Bottom of the lowest band, from local energies, in an oblique lattice with plane group p1

A particle in the infinite continuum has H = −∇² + V, where

V = −0.3 C₁ + 0.4 C₂ + 0.5 C₃
C₁ = cos x
C₂ = sin y
C₃ = cos(x − y)

The coordinates are the phases bᵢ·r of the cell's reciprocal basis, so ∇² = ∂x² + 0.5∂x∂y + 1.5∂y², with energies in units of ħ²b₁²/2m. Reciprocal vectors G = (h, j) have integer entries, and |G|² = h² + 0.5hj + 1.5j². Bound the least energy E₀, which is measured from V's mean.

Bounds and percentage ranges are rounded outwards (lower limits down, upper ones up). Percentages come from the printed numbers.

Term by term V ≥ −(0.3×1 + 0.4×1 + 0.5×1) = −1.2, and subdividing the cell proves V ≥ v = −1.05. To improve on E₀ ≥ −1.05, write H = (∇ + ∇S)†·(∇ + ∇S) + ε, with S real and periodic. Here ε = V + ∇²S − |∇S|² is the local energy of exp(−S). The first term is nonnegative and annihilates exp(−S), so min ε ≤ E₀ ≤ max ε (Barta).

Build S from C₁, C₂ and C₃. Each symmetrized wave C below has −∇²C = tC, so its coefficient in ∇Cᵢ·∇Cⱼ is that in CᵢCⱼ times (tᵢ + tⱼ − t)/2.

wave | t | size at most
C₁ | 1 | 1
C₂ | 1.5 | 1
C₃ | 2 | 1
C₄ = sin x | 1 | 1
C₅ = cos y | 1.5 | 1
C₆ = sin(x − y) | 2 | 1
C₇ = sin(x + y) | 3 | 1
C₈ = cos 2x | 4 | 1
C₉ = cos(2x − y) | 4.5 | 1
C₁₀ = sin(x − 2y) | 6 | 1
C₁₁ = cos 2y | 6 | 1
C₁₂ = cos(2x − 2y) | 8 | 1

C₁² = 1/2 + (1/2) C₈, so |∇C₁|² = 1/2 − (1/2) C₈
C₁C₂ = −(1/2) C₆ + (1/2) C₇, so ∇C₁·∇C₂ = −(1/8) C₆ − (1/8) C₇
C₁C₃ = (1/2) C₅ + (1/2) C₉, so ∇C₁·∇C₃ = (3/8) C₅ − (3/8) C₉
C₂² = 1/2 − (1/2) C₁₁, so |∇C₂|² = 3/4 + (3/4) C₁₁
C₂C₃ = (1/2) C₄ − (1/2) C₁₀, so ∇C₂·∇C₃ = (5/8) C₄ + (5/8) C₁₀
C₃² = 1/2 + (1/2) C₁₂, so |∇C₃|² = 1 − C₁₂

For S = s₁C₁ + s₂C₂ + s₃C₃, ε has mean −0.5 s₁² − 0.75 s₂² − s₃², and its terms include C₁ times −0.3 − s₁, C₂ times 0.4 − 1.5 s₂ and C₃ times 0.5 − 2 s₃.

The coefficients −0.3, 4/15 and 0.25 would make ∇²S cancel V. Tuned for a term-by-term estimate, S = −0.25 C₁ + 0.25 C₂ + 0.25 C₃ gives
ε = −0.140625 − 0.05 C₁ + 0.025 C₂ − 0.078125 C₄ + 0.046875 C₅ − 0.015625 C₆ − 0.015625 C₇ + 0.03125 C₈ − 0.046875 C₉ − 0.078125 C₁₀ − 0.046875 C₁₁ + 0.0625 C₁₂.
The waves add up to at most 0.4969 in size, so E₀ ≥ −0.638.

Tuned for the true minimum, S = −0.18 C₁ + 0.17 C₂ + 0.2 C₃ gives
ε = −0.077875 − 0.12 C₁ + 0.145 C₂ + 0.1 C₃ − 0.0425 C₄ + 0.027 C₅ − 0.00765 C₆ − 0.00765 C₇ + 0.0162 C₈ − 0.027 C₉ − 0.0425 C₁₀ − 0.021675 C₁₁ + 0.04 C₁₂.
At (0, 3π/2), ε ≈ −0.345, and subdivision proves −0.356 ≤ ε ≤ 0.32 everywhere.

Since min ε is concave in S, it can be maximized numerically, and then proved by subdivision. The listed waves join S in order of their terms' sizes in the last ε above. The shortfall is measured from the upper end of −0.1600 ≤ E₀ ≤ −0.1599, which Ritz's method and a Schur complement give in 441 fully symmetric functions (the ground state is positive, so it has that symmetry).

waves in S | rounded coefficients of C₁, C₂, C₃ | E₀ ≥ | relative shortfall | time
C₁, C₂ and C₃ | −0.18, 0.17, 0.20 | −0.356 | 123% | 25 ms
+ C₄, C₁₀ | −0.21, 0.22, 0.21 | −0.314 | 96% | 30 ms
+ C₅, C₉, C₁₂ | −0.25, 0.22, 0.23 | −0.236 | 48% | 38 ms
+ C₆, C₇, C₈, C₁₁ | −0.26, 0.24, 0.23 | −0.199 | 24% | 48 ms
+ 12 more from the previous row's ε | −0.28, 0.25, 0.23 | −0.183 | 14% | 0.1 s
+ 24 more from the previous row's ε | −0.27, 0.25, 0.24 | −0.176 | 10% | 0.4 s

Second-order perturbation theory gives −0.3²×(1/2)/1 − 0.4²×(1/2)/1.5 − 0.5²×(1/2)/2 ≈ −0.160833, which is provably too low, by 0.52% to 0.59% of |E₀|.

Scale V by λ, and compare the first row's bound and relative shortfall with those of the Schur complement on the 7 functions of least t, which lowers λV among the rest to a floor proved afresh for each λ. Barta's bounds use the unrounded coefficients.

λ | E₀ at most | floor of λV | rounded coefficients in S | Barta | Schur
0.25 | −0.0100535 | −0.262 | −0.065, 0.059, 0.063 | −0.0323 (221%) | −0.0100549 (0.014%)
1 | −0.1599 | −1.05 | −0.18, 0.17, 0.20 | −0.356 (123%) | −0.1613 (0.88%)
4 | −1.91 | −4.19 | −0.41, 0.40, 0.52 | −2.48 (30%) | −2.32 (21%)
16 | −11.9 | −16.8 | −0.83, 0.87, 1.1 | −13.0 (9.2%) | −16.7 (40%)

Barta's bound is the higher only at λ = 16.